Exactly solvable pieces for the SU(6) Heisenberg model on the J₁–J₂–J₃ honeycomb lattice, J = (1, 1/2, 1)

SU(6) spins, each with six colours, sit on the infinite J₁–J₂–J₃ honeycomb lattice. Its 2D cell has two sites (A1, A2), and A2(−1,0) is A2 shifted by (−1,0) cells. Each cell's twelve bonds form three symmetry classes:
class 1, J₁ = 1: A1–A2, A1–A2(−1,0), A1–A2(0,−1) (first neighbours, making a connected net)
class 2, J₂ = 1/2: A1–A1(1,0), A1–A1(0,1), A1–A1(1,−1), A2–A2(1,0), A2–A2(0,1), A2–A2(1,−1) (second neighbours, making separate nets)
class 3, J₃ = 1: A1–A2(1,−1), A1–A2(−1,1), A1–A2(−1,−1) (third neighbours, making separate nets)
H = Σ J Pᵢⱼ counts each bond once, and Pᵢⱼ swaps two sites' colours. Bound the ground-state energy per site, e.

Decimal bounds are rounded outwards (lower ones down, upper ones up). Gaps and percentages come from the printed numbers.

Let pₖ be the mean of ⟨P⟩ over class k. The classes have 3/2, 3 and 3/2 bonds per site, so e = (3/2)p₁ + (3/2)p₂ + (3/2)p₃. An operator inequality on a small piece, averaged over its symmetry copies, constrains p₁, p₂ and p₃ in any state. Minimizing e under such constraints gives a lower bound. A piece's sites are numbered as listed. The sum C of all swaps within a set equals Σ (column − row) over the boxes of its Young diagram, which has at most six rows, and subsets' diagrams combine by the Littlewood–Richardson rule. Diagrams are given by row lengths, in the order of the C terms.

Single bonds allow −1 ≤ p₁, p₂, p₃ ≤ 1, so e ≥ −9/2, with the optimum p = (−1, −1, −1).

Stars.
(a) On the six-arm star {A1, A2, A2(−1,0), A2(0,−1), A2(1,−1), A2(−1,1), A2(−1,−1)}, P₁₂+P₁₃+P₁₄+P₁₅+P₁₆+P₁₇ = C(1…7) − C(2…7) has minimum −5, at [2,1⁵] [2,1⁴] (C = −14, −9), and next −4, for example at [2,2,1³] [2,2,1,1] (C = −9, −5). Its bonds 1–2, 1–3, 1–4 (class 1) and 1–5, 1–6, 1–7 (class 3) give 3p₁ + 3p₃ ≥ −5, which the last optimum's −6 violates.
(b) On the twelve-arm star {A1, A2, A1(1,0), A1(−1,0), A1(0,1), A1(0,−1), A2(−1,0), A2(0,−1), A1(1,−1), A1(−1,1), A2(1,−1), A2(−1,1), A2(−1,−1)}, P₁₂+P₁₃+P₁₄+P₁₅+P₁₆+P₁₇+P₁₈+P₁₉+P₁,₁₀+P₁,₁₁+P₁,₁₂+P₁,₁₃ = C(1…13) − C(2…13) has minimum −5, at [3,3,2³,1] [3,3,2³] (C = −17, −12), [3³,2,1,1] [3³,2,1] (C = −14, −9), [4,2⁴,1] [4,2⁴] (C = −15, −10) and others, and next −4. Its three class-1, six class-2 and three class-3 bonds give 3p₁ + 6p₂ + 3p₃ ≥ −5, which the last optimum's −12 violates.
By (a) and (b), e = (1/4)(3p₁ + 3p₃) + (1/4)(3p₁ + 6p₂ + 3p₃) ≥ −5/4 − 5/4 = −5/2, now at p = (−2/3, 0, −1).

Simplices gain nothing, as p = (−2/3, 0, −1) still satisfies all 7 inequalities kept for these pieces, which aren't listed here.

Complete multipartite pieces.
(c) On the complete bipartite graph of 2 + 8 sites {A1, A2, A1(1,0), A1(0,1), A2(−1,0), A2(0,−1), A1(1,−1), A1(−1,1), A2(1,−1), A2(−1,1)}, the sum of the 16 swaps = C(1…10) − C(3…10) − C(1,2) has minimum −8, at [2⁴,1,1] [2⁴] [1,1] (C = −17, −8, −1), [3,2,2,1³] [3,2,2,1] [1,1] (C = −13, −4, −1), [3,3,1⁴] [3,3,1,1] [1,1] (C = −11, −2, −1) and others, and next −7. Its four class-1, eight class-2 and four class-3 bonds give 4p₁ + 8p₂ + 4p₃ ≥ −8, which the last optimum's −20/3 satisfies.
They gain nothing, as p = (−2/3, 0, −1) still satisfies all 21 inequalities kept for these pieces. The others aren't listed here.

Pieces with weighted inner bonds.
(d) On the braced square {A1, A2, A2(1,−1), A2(−1,1)}, 3(P₁₂+P₁₃+P₁₄) − (P₂₃+P₂₄) = 3C(1…4) − 4C(2…4) + C(3,4) has minimum −7, at [1⁴] [1³] [1,1] (C = −6, −3, −1) and [2,1,1] [2,1] [1,1] (C = −2, 0, −1), and next −5, for example at [2,1,1] [2,1] [2] (C = −2, 0, 1). Its bonds 1–2 (class 1), 2–3, 2–4 (class 2) and 1–3, 1–4 (class 3), counted with their weights, give 3p₁ − 2p₂ + 6p₃ ≥ −7, which the last optimum's −8 violates.
(e) On the tetrahedron {A1, A2, A2(−1,0), A2(−1,1)}, 3(P₁₂+P₁₃+P₁₄) − (P₂₃+P₂₄+P₃₄) = 3C(1…4) − 4C(2…4) has minimum −6, at [1⁴] [1³] (C = −6, −3), [2,1,1] [2,1] (C = −2, 0) and [3,1] [3] (C = 2, 3), and next 0. Its bonds 1–2, 1–3 (class 1), 2–3, 2–4, 3–4 (class 2) and 1–4 (class 3), counted with their weights, give 6p₁ − 3p₂ + 3p₃ ≥ −6, which the last optimum's −7 violates.
By (b), (d) and (e), e = (7/23)(3p₁ + 6p₂ + 3p₃) + (3/46)(3p₁ − 2p₂ + 6p₃) + (3/46)(6p₁ − 3p₂ + 3p₃) ≥ −35/23 − 21/46 − 9/23 = −109/46, now at p = (−41/69, −2/23, −62/69).

Trial states give upper bounds.
A group of n sites, antisymmetrized in n colours, has P = −1 inside. Between groups of n and m sites with s colours in common, ⟨P⟩ = s/(nm).
Colour {A1, A1(1,0), A2(0,−1), A1(1,−1), A2(1,−1)} with 1,2,3,4,5 and {A2, A1(0,1), A2(−1,0), A1(−1,1), A2(−1,1)} with 1,2,3,4,6, and repeat by (2,−3) and (1,1). Then p₁ = (8 × (−1) + 5 × 4/25 + 2 × 1/5)/15 = −34/75, p₂ = (8 × (−1) + 16 × 4/25 + 6 × 1/5)/30 = −53/375 and p₃ = (4 × (−1) + 9 × 4/25 + 2 × 1/5)/15 = −18/125, so e ≤ −277/250 = −1.108.
Colour {A1, A2, A1(0,1), A2(−1,0), A1(−1,1), A2(−1,1)} with 1,2,3,4,5,6, and repeat by (1,1) and (1,−2). Then p₁ = (6 × (−1) + 3 × 1/6)/9 = −11/18, p₂ = (6 × (−1) + 12 × 1/6)/18 = −2/9 and p₃ = (3 × (−1) + 6 × 1/6)/9 = −2/9, so e ≤ −19/12 < −1.5833.
Random colours have e = 3/4, and the second state gains 7/3 on that.

Each row keeps the pieces above it, except in the last column. Gaps run from the exact fractions above to the −19/12 of the second state, relative to that gain.
pieces added | inequalities kept for these pieces (the strongest for each left side) | e ≥ | gap | e ≥ from these and single bonds
single bonds | 6 | −4.5000 | 125% | −4.5000
stars | 22 | −2.5000 | 39% | −2.5000
simplices | 7 | −2.5000 | 39% | −4.5000
complete multipartite pieces | 21 | −2.5000 | 39% | −3.0000
pieces with weighted inner bonds | 701 | −2.3696 | 34% | −3.4896
The last column also rests on:
  8p₁ + 5p₂ + 4p₃ ≥ −13, from weights 2 (1–3, 1–4, 1–5, 1–6, 1–7, 2–3, 2–4, 2–5, 2–6, 2–7) and −3 (1–2) on the 7-site piece {A1, A1(1,0), A2, A1(0,1), A2(0,−1), A1(1,−1), A2(1,−1)}
  7p₁ + 17p₂ + 9p₃ ≥ −24, from weights 3 (1–4, 1–5, 1–6, 1–7, 2–4, 2–5, 2–6, 2–7, 3–4, 3–5, 3–6, 3–7) and −1 (1–2, 1–3, 2–3) on the 7-site piece {A1, A2, A1(1,0), A1(0,1), A2(0,−1), A1(1,−1), A2(1,−1)}
  for complete multipartite pieces, e = (3/4)p₁ + (3/4)p₃ + (3/16)(4p₁ + 8p₂ + 4p₃) ≥ −3/4 − 3/4 − 3/2 = −3
  for pieces with weighted inner bonds, e = (51/625)(3p₁ − 2p₂ + 6p₃) + (12/125)(8p₁ + 5p₂ + 4p₃) + (87/1250)(7p₁ + 17p₂ + 9p₃) ≥ −357/625 − 156/125 − 1044/625 = −2181/625
Of the inequalities kept in all rows together, 744 aren't printed above, as no bound in the table needs them.

So −2.3696 ≤ e ≤ −1.5833. The second state leaves slack 7/6 in (b), 77/18 in (d) and 7/3 in (e). Multiplied by 7/23, 3/46 and 3/46, that is 45%, 35% and 19% of the gap of 217/276 (99% in all, owing to rounding). With e ≤ −19/12, single bonds and the lettered inequalities force p₁ ≤ 0.556; −0.612 ≤ p₂ ≤ 0.250; p₃ ≤ 0.556.

Varying J₃ alone also uses:
  3p₁ + 6p₂ ≥ −5, from equal weights on the nine-arm star {A1, A2, A1(1,0), A1(−1,0), A1(0,1), A1(0,−1), A2(−1,0), A2(0,−1), A1(1,−1), A1(−1,1)}
  9p₁ − 3p₂ ≥ −6, from weights 3 (1–2, 1–3, 1–4) and −1 (2–3, 2–4, 3–4) on the tetrahedron {A1, A2, A2(−1,0), A2(0,−1)}
The bound is then a broken line:
J₃ | optimal p | e ≥
0 to 4/7 | (−17/21, −3/7, 0) | −13/7
4/7 to 4/5 | (−17/24, −1/8, −17/24) | −5/4 − (17/16)J₃
4/5 to 11/8 | (−41/69, −2/23, −62/69) | −47/46 − (31/23)J₃
11/8 to 2 | (−5/12, −1/8, −1) | −13/16 − (3/2)J₃